A one-dimensional mixture of three Bose gases and one Fermi gas with contact repulsion

Spinless particles fill an infinite line, with ħ = 1, total density 1 and pair potentials λc δ(x − x′). We bound the ground-state energy per particle, E, at λ = 0.05, 0.2, 1 and 2.

Species | Density | Mass | c with A | c with B | c with C | c with D
A (boson) | 0.2 | 1 | 6 | 3 | 2 | 1
B (boson) | 0.6 | 1 | 3 | 3 | 2 | 2
C (boson) | 0.1 | 5 | 2 | 2 | 5 | 2
D (fermion) | 0.1 | 2 | 1 | 2 | 2 | –

Bounds on E and e(γ) are rounded outwards (lower ones down, upper ones up). Gaps come from the printed numbers.

A Lieb–Liniger gas of density n, inverse mass μ and coupling g has the energy density μn³e(γ)/2, with γ = g/(μn). Here e rises from γ at weak coupling to π²/3, and is enclosed from its integral equation, at the unrounded γ. The lowest state of any symmetry is bosonic, so this is a lower bound for any set of species that share μ and g. Split H into such pieces, where the μ's of those that hold a species add to at most its 1/mass, and the g's of those that hold a pair to at most its λc. The pieces' energies add to a lower bound. Like fermions never meet, so their coupling counts as ∞.

λ | Piece | n | μ | g | γ | e(γ) ≥ | Energy
0.05 | ABCD | 1 | 0.12 | 0.05 | 0.417 | 0.3136 | 0.01882
0.05 | ABC | 0.9 | 0.08 | 0.035 | 0.486 | 0.3574 | 0.01042
0.05 | AB | 0.8 | 0.58 | 0.065 | 0.140 | 0.1191 | 0.01768
0.05 | A | 0.2 | 0.22 | 0.15 | 3.41 | 1.454 | 0.00128
0.05 | D | 0.1 | 0.38 | ∞ | ∞ | 3.289 | 0.00062
So E ≥ 0.0488. Unused coupling: AC 0.015, BC 0.015, BD 0.05, CC 0.165, CD 0.05.
0.2 | ABCD | 1 | 0.2 | 0.196 | 0.980 | 0.6293 | 0.0629
0.2 | ABD | 0.9 | 0.0082 | 0.0038 | 0.515 | 0.3750 | 0.0011
0.2 | AB | 0.8 | 0.7918 | 0.4002 | 0.632 | 0.4441 | 0.0900
0.2 | D | 0.1 | 0.2918 | ∞ | ∞ | 3.289 | 0.0005
So E ≥ 0.154. Unused coupling: AA 0.6, AC 0.204, AD 0.0002, BC 0.204, BD 0.2002, CC 0.804, CD 0.204.
1 | ABCD | 1 | 0.2 | 0.7 | 3.50 | 1.475 | 0.1475
1 | ABD | 0.9 | 0.12 | 0.299 | 2.77 | 1.289 | 0.0564
1 | AB | 0.8 | 0.676 | 2.001 | 3.70 | 1.520 | 0.2630
1 | A | 0.2 | 0.004 | 3 | 3750 | 3.286 | 0.0001
1 | D | 0.1 | 0.18 | ∞ | ∞ | 3.289 | 0.0003
So E ≥ 0.467. Unused coupling: AC 1.3, AD 0.001, BC 1.3, BD 1.001, CC 4.3, CD 1.3.
2 | ABCD | 1 | 0.2 | 1.2 | 6.00 | 1.918 | 0.1918
2 | ABD | 0.9 | 0.17 | 0.786 | 5.14 | 1.791 | 0.1110
2 | AB | 0.8 | 0.626 | 4 | 7.99 | 2.145 | 0.3437
2 | A | 0.2 | 0.004 | 6.014 | 7520 | 3.288 | 0.0001
2 | B | 0.6 | 0.004 | 0.014 | 5.83 | 1.895 | 0.0008
2 | D | 0.1 | 0.13 | ∞ | ∞ | 3.289 | 0.0002
So E ≥ 0.647. Unused coupling: AB 0.014, AC 2.8, AD 0.014, BC 2.8, BD 2.014, CC 8.8, CD 2.8.

From above, a group of species shares one Lieb–Liniger wavefunction, with μ averaged over its particles and g over its pairs. Groups that overlap are independent, and add the mean field λc n n′ for each two of their species. Separate domains divide the line; n is then the density inside one, and its energy is weighted by its share.

λ | Group | Domain (share) | n | μ | g | γ | e(γ) ≤ | Energy
0.05 | ABC | 1 (1) | 0.9 | 41/45 | 241/1620 | 0.181 | 0.1508 | 0.05008
0.05 | D | 1 (1) | 0.1 | 0.5 | ∞ | ∞ | 3.290 | 0.00082
Mean field adds 0.00800, so E ≤ 0.0589.
0.2 | ABC | 1 (1) | 0.9 | 41/45 | 241/405 | 0.726 | 0.4970 | 0.1651
0.2 | D | 1 (1) | 0.1 | 0.5 | ∞ | ∞ | 3.290 | 0.0008
Mean field adds 0.0320, so E ≤ 0.198.
1 | A | 1 (0.29) | 20/29 | 1 | 6 | 8.70 | 2.210 | 0.1051
1 | D | 1 (0.29) | 10/29 | 0.5 | ∞ | ∞ | 3.290 | 0.0098
1 | B | 2 (0.63) | 20/21 | 1 | 3 | 3.15 | 1.391 | 0.3785
1 | C | 3 (0.08) | 1.25 | 0.2 | 5 | 20.0 | 2.725 | 0.0426
Mean field adds 0.0690, so E ≤ 0.605.
2 | A | 1 (0.29) | 20/29 | 1 | 12 | 17.4 | 2.655 | 0.1263
2 | D | 1 (0.29) | 10/29 | 0.5 | ∞ | ∞ | 3.290 | 0.0098
2 | B | 2 (0.63) | 20/21 | 1 | 6 | 6.30 | 1.959 | 0.5331
2 | C | 3 (0.08) | 1.25 | 0.2 | 10 | 40.0 | 2.985 | 0.0466
Mean field adds 0.1379, so E ≤ 0.854.

Method | λ = 0.05 | λ = 0.2 | λ = 1 | λ = 2
E ≥, pieces of one species (0.03 s per λ) | 0.0262 | 0.077 | 0.203 | 0.263
E ≥, pieces of up to two species (0.1 s) | 0.0433 | 0.133 | 0.394 | 0.539
E ≥, pieces of up to three species (0.3 s) | 0.0482 | 0.153 | 0.467 | 0.646
E ≥, pieces of up to four species (0.2 s) | 0.0488 | 0.154 | 0.467 | 0.647
E ≤, all independent | 0.0603 | 0.214 | 0.884 | 1.624
E ≤, one group | 1.4311 | 1.432 | 1.432 | 1.432
E ≤, all apart | 0.0960 | 0.266 | 0.690 | 0.909
E ≤, best grouping | 0.0589 | 0.198 | 0.605 | 0.854
best gap/upper bound | 17% | 22% | 23% | 24%